Beyond T2 with three-electron density matrices: fluoroethylene (H₂CCHF), (6e, 6o)

The model geometry is planar Cs, with these bond lengths in Å: C1–C2 1.31; C2–F 1.34; C1–H1 1.08; C1–H2 1.07; C2–H3 1.08. Angles: F–C2–C1 122°, H1–C1–C2 121°, H2–C1–C2 121°, H3–C2–C1 126°. Dihedral: H1–C1–C2–F 0°. H is the Coulomb Hamiltonian of 6 electrons in the 6 natural orbitals of a ¹A′ CASSCF/def2-SVP solution, with 9 inner orbitals (8 a′, 1 a″) kept full. This finite model is defined by its integrals in double precision, and its lower bounds say nothing about the continuum.

Orbitals (Cs labels; main atomic weights):
1 (a′): σ(C1–H2); H2 1s 40%, C1 2p 39%
2 (a′): σ(C2–F); F 2p 66%, C2 2p 19%
3 (a″): π(C1–C2); C1 2p 53%, C2 2p 46%
4 (a″): π*(C1–C2); C2 2p 50%, C1 2p 48%
5 (a′): σ*(C2–F); C2 2p 39%, F 2p 20%, C2 2s 17%, non-valence 11%
6 (a′): σ*(C1–H2); H2 1s 49%, C1 2p 25%

The determinant Φ with occupations |222000⟩ lies at −176.7459 hartree. E is H's lowest singlet eigenvalue, in millihartree (mEh) from there, and −E will be called the correlation energy. How much of the gap that the two-electron conditions leave do the four three-electron conditions close, and which of them matter?

Energy bounds are rounded outwards (lower ones down, upper ones up). The gaps and percentages that follow come from the printed numbers.

⟨H⟩ is linear in the one- and two-electron density matrices (the moments), so its minimum under conditions that every state obeys is a lower bound, here certified in interval arithmetic. The minimizing moments are called the optimum. With annihilators a, occupations n = a†a and their total N, ⟨B†B⟩ ≥ 0 for any linear combination B of monomials aa (D), a†a† (Q) or a†a (G). For aaa (T1) or a†aa (T2), the three-electron terms cancel in ⟨B†B + BB†⟩ ≥ 0. The moments are spin-invariant, and obey the sum rules ⟨X(N − 6)⟩ = ⟨XS_z⟩ = 0 for X = 1 or a†a.

Full CI (95 ¹A′ functions) gives a state Ψ with the leading weights |222000⟩ 0.943, |220200⟩ 0.036, |202020⟩ 0.0081, |022002⟩ 0.0054, |121101⟩ 0.0020, |112002⟩ 0.00095. Ψ proves E ≤ −69.9970 and is numerically exact, so a lower bound's gap to that is its own slack. With two-electron moments alone:
conditions | E ≥ | gap | gap over −E | seconds
DQG | −74.24 | 4.243 | 6.1% | 0.08
DQG+T1 | −70.410 | 0.413 | 0.59% | 0.2
DQG+T1+T2 | −70.0378 | 0.0408 | 0.058% | 0.7

T1 and T2 each ask only that a sum of two squares be positive. With three-electron moments as further unknowns, each square can be held positive alone: ⟨B†B⟩ ≥ 0 for B of type aaa (D3) and a†a†a† (Q3), which add up to T1, and a†aa (E3) and a†a†a (F3), which add up to T2. The sum rules, now also with X = a†a†aa, tie the 20 electron triples to the 15 pairs. The unknowns grow from 204 to 1,579, and the new conditions are matrices of these sizes, by spatial symmetry.
operators | a′ | a″
D3, Q3, spin 1/2 | 36 | 34
D3, Q3, spin 3/2 | 8 | 12
E3, F3, spin 1/2 | 112 | 104
E3, F3, spin 3/2 | 44 | 46

Each line below adds some of them to DQG+T1+T2. An eigenvalue is the least value of a condition's mean square over B with coefficients of norm 1, and the last column has those below −10⁻⁵ of the conditions left out, at the optimum found. That optimum is uncertified. Its three-electron moments do not enter ⟨H⟩ and need not be unique, so one violated inequality can sometimes be mended at no cost, even where the whole condition cannot.
added | E ≥ | gap over −E | share of the DQG+T1+T2 gap closed | seconds | eigenvalues
D3 and Q3 | −70.0372 | 0.057% | 1.5% | 4.8 | E3 −0.00035, F3 −0.00034
E3 | −70.0000 | 0.0043% | 93% | 6.4 | Q3 −0.00009, F3 −0.00009
F3 | −70.0007 | 0.0053% | 91% | 5.9 | D3 −0.00013, E3 −0.00014
E3 and F3 | −69.9976 | 0.00086% | 99% | 6.9 | –
all four | −69.9976 | 0.00086% | 99% | 7.7 | –

With D3 and Q3, the optimum violates E3, for example on orbitals 1 [σ(C1–H2)], 3 [π(C1–C2)], 4 [π*(C1–C2)] and 6 [σ*(C1–H2)]. Take B₁ = a†₆↓a₃↑a₁↑ and B₂ = a†₆↓a₆↑a₄↑.
rounded mean of | Ψ | optimum
B₁†B₁ = n₁↑n₃↑(1−n₆↓) = n₁↑n₃↑ − n₁↑n₃↑n₆↓ | 0.95228 | 0.95212
B₂†B₂ = n₄↑n₆↑(1−n₆↓) | 0.00010 | 0.00002
B₁†B₂ = (1−n₆↓)a†₁↑a†₃↑a₆↑a₄↑ | −0.00820 | −0.00839
In the last column the cross term's size exceeds the Cauchy–Schwarz limit √(0.95212×0.00002) = 0.00436. For B = B₁ + 75B₂, ⟨B†B⟩ = 0.95212 + 5625×0.00002 − 150×0.00839 = −0.19388, against 0.28478 in Ψ. T2 lets this pass, because the optimum's ⟨BB†⟩ is about 4.7, which makes up for it. Imposing this 2×2 block alone gives E ≥ −70.0369, closing 0.7% of the gap of that rung.

With F3, the optimum violates E3, for example on orbitals 1 [σ(C1–H2)], 2 [σ(C2–F)], 4 [π*(C1–C2)], 5 [σ*(C2–F)] and 6 [σ*(C1–H2)]. Take B₁ = a†₄↓a₁↓a₁↑, B₂ = a†₄↓a₂↓a₂↑, B₃ = a†₄↓a₅↓a₅↑ and B₄ = a†₄↓a₆↓a₆↑.
rounded mean of | Ψ | optimum
B₁†B₁ = n₁↑n₁↓(1−n₄↓) = n₁↑n₁↓ − n₁↑n₁↓n₄↓ | 0.952119 | 0.952113
B₂†B₂ = n₂↑n₂↓(1−n₄↓) | 0.950498 | 0.950488
B₃†B₃ = (1−n₄↓)n₅↑n₅↓ | 0.009008 | 0.009007
B₄†B₄ = (1−n₄↓)n₆↑n₆↓ | 0.006553 | 0.006548
B₁†B₂ = (1−n₄↓)a†₁↑a†₁↓a₂↓a₂↑ | 0.001154 | 0.001172
B₁†B₃ = (1−n₄↓)a†₁↑a†₁↓a₅↓a₅↑ | −0.010448 | −0.010585
B₁†B₄ = (1−n₄↓)a†₁↑a†₁↓a₆↓a₆↑ | −0.072275 | −0.072276
B₂†B₃ = (1−n₄↓)a†₂↑a†₂↓a₅↓a₅↑ | −0.087887 | −0.087940
B₂†B₄ = (1−n₄↓)a†₂↑a†₂↓a₆↓a₆↑ | −0.009489 | −0.009508
B₃†B₄ = (1−n₄↓)a†₅↑a†₅↓a₆↓a₆↑ | 0.000833 | 0.000796
For B = 3B₁ + 4B₂ + 38B₃ + 34B₄, the last column gives ⟨B†B⟩ = 9×0.952113 + 16×0.950488 + 1444×0.009007 + 1156×0.006548 + 24×0.001172 − 228×0.010585 − 204×0.072276 − 304×0.087940 − 272×0.009508 + 2584×0.000796 = −0.040207, against 0.115127 in Ψ. T2 lets this pass, because the optimum's ⟨BB†⟩ is about 96, which makes up for it. Imposing this 4×4 block alone gains next to nothing.

The optima can be compared with Ψ. In this selection, n with no arrow counts both spins.
rounded mean of | Ψ | all four | DQG+T1+T2 | DQG
n₁ | 1.982 | 1.982 | 1.982 | 1.980
n₂ | 1.979 | 1.979 | 1.979 | 1.978
n₃ | 1.923 | 1.923 | 1.923 | 1.919
n₄ | 0.077 | 0.077 | 0.077 | 0.081
n₅ | 0.021 | 0.021 | 0.021 | 0.022
n₆ | 0.017 | 0.017 | 0.017 | 0.019
a†₄↑a†₄↓a₃↓a₃↑ | −0.188 | −0.188 | −0.188 | −0.190
a†₅↑a†₅↓a₂↓a₂↑ | −0.091 | −0.091 | −0.091 | −0.095
a†₆↑a†₆↓a₁↓a₁↑ | −0.075 | −0.075 | −0.075 | −0.077

So −69.9976 ≤ E ≤ −69.9970. The three-electron conditions divide the gap by about 0.0408/0.0006 = 68, for 11 times the run time.